Bottom of the lowest band, from local energies, in a base-centred monoclinic lattice with space group Cm

A particle in the infinite continuum has H = −∇² + V, where

V = −1.5 C₁ − 0.8 C₂ + 0.6 C₃
C₁ = cos x cos y
C₂ = cos z
C₃ = sin(x − z) cos y

The coordinates are the phases bᵢ·r of the conventional cell's reciprocal basis, so ∇² = ∂x² + 0.5∂x∂z + 0.75∂y² + 2∂z², with energies in units of ħ²b₁²/2m. Reciprocal vectors G = (h, j, l) have integer entries with h + j even, and |G|² = h² + 0.5hl + 0.75j² + 2l². Bound the least energy E₀, which is measured from V's mean.

Bounds and percentage ranges are rounded outwards (lower limits down, upper ones up). Percentages come from the printed numbers.

Term by term V ≥ −(1.5×1 + 0.8×1 + 0.6×1) = −2.9, and subdividing the cell proves V ≥ v = −2.57. To improve on E₀ ≥ −2.57, write H = (∇ + ∇S)†·(∇ + ∇S) + ε, with S real and periodic. Here ε = V + ∇²S − |∇S|² is the local energy of exp(−S). The first term is nonnegative and annihilates exp(−S), so min ε ≤ E₀ ≤ max ε (Barta).

Build S from C₁, C₂ and C₃. Each symmetrized wave C below has −∇²C = tC, so its coefficient in ∇Cᵢ·∇Cⱼ is that in CᵢCⱼ times (tᵢ + tⱼ − t)/2.

wave | t | size at most
C₁ | 1.75 | 1
C₂ | 2 | 1
C₃ | 3.25 | 1
C₄ = sin x cos y | 1.75 | 1
C₅ = sin z | 2 | 1
C₆ = cos 2y | 3 | 1
C₇ = cos(x − z) cos y | 3.25 | 1
C₈ = cos 2x | 4 | 1
C₉ = cos(x + z) cos y | 4.25 | 1
C₁₀ = sin(2x − z) | 5 | 1
C₁₁ = cos 2y sin z | 5 | 1
C₁₂ = cos 2x cos 2y | 7 | 1
C₁₃ = sin(2x − z) cos 2y | 8 | 1
C₁₄ = cos 2z | 8 | 1
C₁₅ = sin(x − 2z) cos y | 8.75 | 1
C₁₆ = cos(2x − 2z) | 10 | 1
C₁₇ = cos(2x − 2z) cos 2y | 13 | 1

C₁² = 1/4 + (1/4) C₆ + (1/4) C₈ + (1/4) C₁₂, so |∇C₁|² = 7/16 + (1/16) C₆ − (1/16) C₈ − (7/16) C₁₂
C₁C₂ = (1/2) C₇ + (1/2) C₉, so ∇C₁·∇C₂ = (1/8) C₇ − (1/8) C₉
C₁C₃ = −(1/4) C₅ + (1/4) C₁₀ − (1/4) C₁₁ + (1/4) C₁₃, so ∇C₁·∇C₃ = −(3/8) C₅ − (3/8) C₁₃
C₂² = 1/2 + (1/2) C₁₄, so |∇C₂|² = 1 − C₁₄
C₂C₃ = (1/2) C₄ + (1/2) C₁₅, so ∇C₂·∇C₃ = (7/8) C₄ − (7/8) C₁₅
C₃² = 1/4 + (1/4) C₆ − (1/4) C₁₆ − (1/4) C₁₇, so |∇C₃|² = 13/16 + (7/16) C₆ + (7/16) C₁₆ + (13/16) C₁₇

For S = s₁C₁ + s₂C₂ + s₃C₃, ε has mean −0.4375 s₁² − s₂² − 0.8125 s₃², and its terms include C₁ times −1.5 − 1.75 s₁, C₂ times −0.8 − 2 s₂ and C₃ times 0.6 − 3.25 s₃.

The coefficients −6/7, −0.4 and 12/65 would make ∇²S cancel V. Tuned for a term-by-term estimate, S = −0.68 C₁ − 0.26 C₂ + 0.18 C₃ gives
ε = −0.296225 − 0.31 C₁ − 0.28 C₂ + 0.015 C₃ + 0.0819 C₄ − 0.0918 C₅ − 0.043075 C₆ − 0.0442 C₇ + 0.0289 C₈ + 0.0442 C₉ + 0.2023 C₁₂ − 0.0918 C₁₃ + 0.0676 C₁₄ − 0.0819 C₁₅ − 0.014175 C₁₆ − 0.026325 C₁₇.
The waves add up to at most 1.4232 in size, so E₀ ≥ −1.720.

Tuned for the true minimum, S = −0.57 C₁ − 0.25 C₂ + 0.16 C₃ gives
ε = −0.22544375 − 0.5025 C₁ − 0.3 C₂ + 0.08 C₃ + 0.07 C₄ − 0.0684 C₅ − 0.03150625 C₆ − 0.035625 C₇ + 0.02030625 C₈ + 0.035625 C₉ + 0.14214375 C₁₂ − 0.0684 C₁₃ + 0.0625 C₁₄ − 0.07 C₁₅ − 0.0112 C₁₆ − 0.0208 C₁₇.
At (0, 0, 0), ε ≈ −0.867, and subdivision proves −0.901 ≤ ε ≤ 0.82 everywhere.

Since min ε is concave in S, it can be maximized numerically, and then proved by subdivision. The listed waves join S in order of their terms' sizes in the last ε above. The shortfall is measured from the upper end of −0.4875 ≤ E₀ ≤ −0.4874, which Ritz's method and a Schur complement give in 547 fully symmetric functions (the ground state is positive, so it has that symmetry).

waves in S | rounded coefficients of C₁, C₂, C₃ | E₀ ≥ | relative shortfall | time
C₁, C₂ and C₃ | −0.57, −0.25, 0.16 | −0.901 | 85% | 90 ms
+ C₄, C₁₂ | −0.72, −0.30, 0.16 | −0.764 | 57% | 0.1 s
+ C₅, C₁₃, C₁₅ | −0.75, −0.30, 0.17 | −0.720 | 48% | 0.2 s
+ C₆, C₇, C₉, C₁₄, C₁₇ | −0.74, −0.35, 0.18 | −0.587 | 20% | 0.4 s
+ C₈, C₁₀, C₁₁, C₁₆ | −0.75, −0.34, 0.18 | −0.576 | 18% | 0.8 s
+ 17 more from the previous row's ε | −0.78, −0.36, 0.18 | −0.530 | 8.7% | 3.8 s

The dual of the first row minimizes the energy over densities subject only to the uncertainty relation ⟨−∇²⟩ ≥ (49/64) ⟨C₁⟩²/⟨7/16 + (1/16) C₆ − (1/16) C₈ − (7/16) C₁₂⟩ and those for other mixtures of C₁, C₂ and C₃. These means are uncertified:

mean of | relaxed density | ground state
C₁ | 0.51 | 0.38
C₂ | 0.43 | 0.36
C₃ | −0.45 | −0.12
−∇² | 0.48 | 0.44

Second-order perturbation theory gives −1.5²×(1/4)/1.75 − 0.8²×(1/2)/2 − 0.6²×(1/4)/3.25 ≈ −0.5091, which is provably too low, by 4.4% to 4.5% of |E₀|.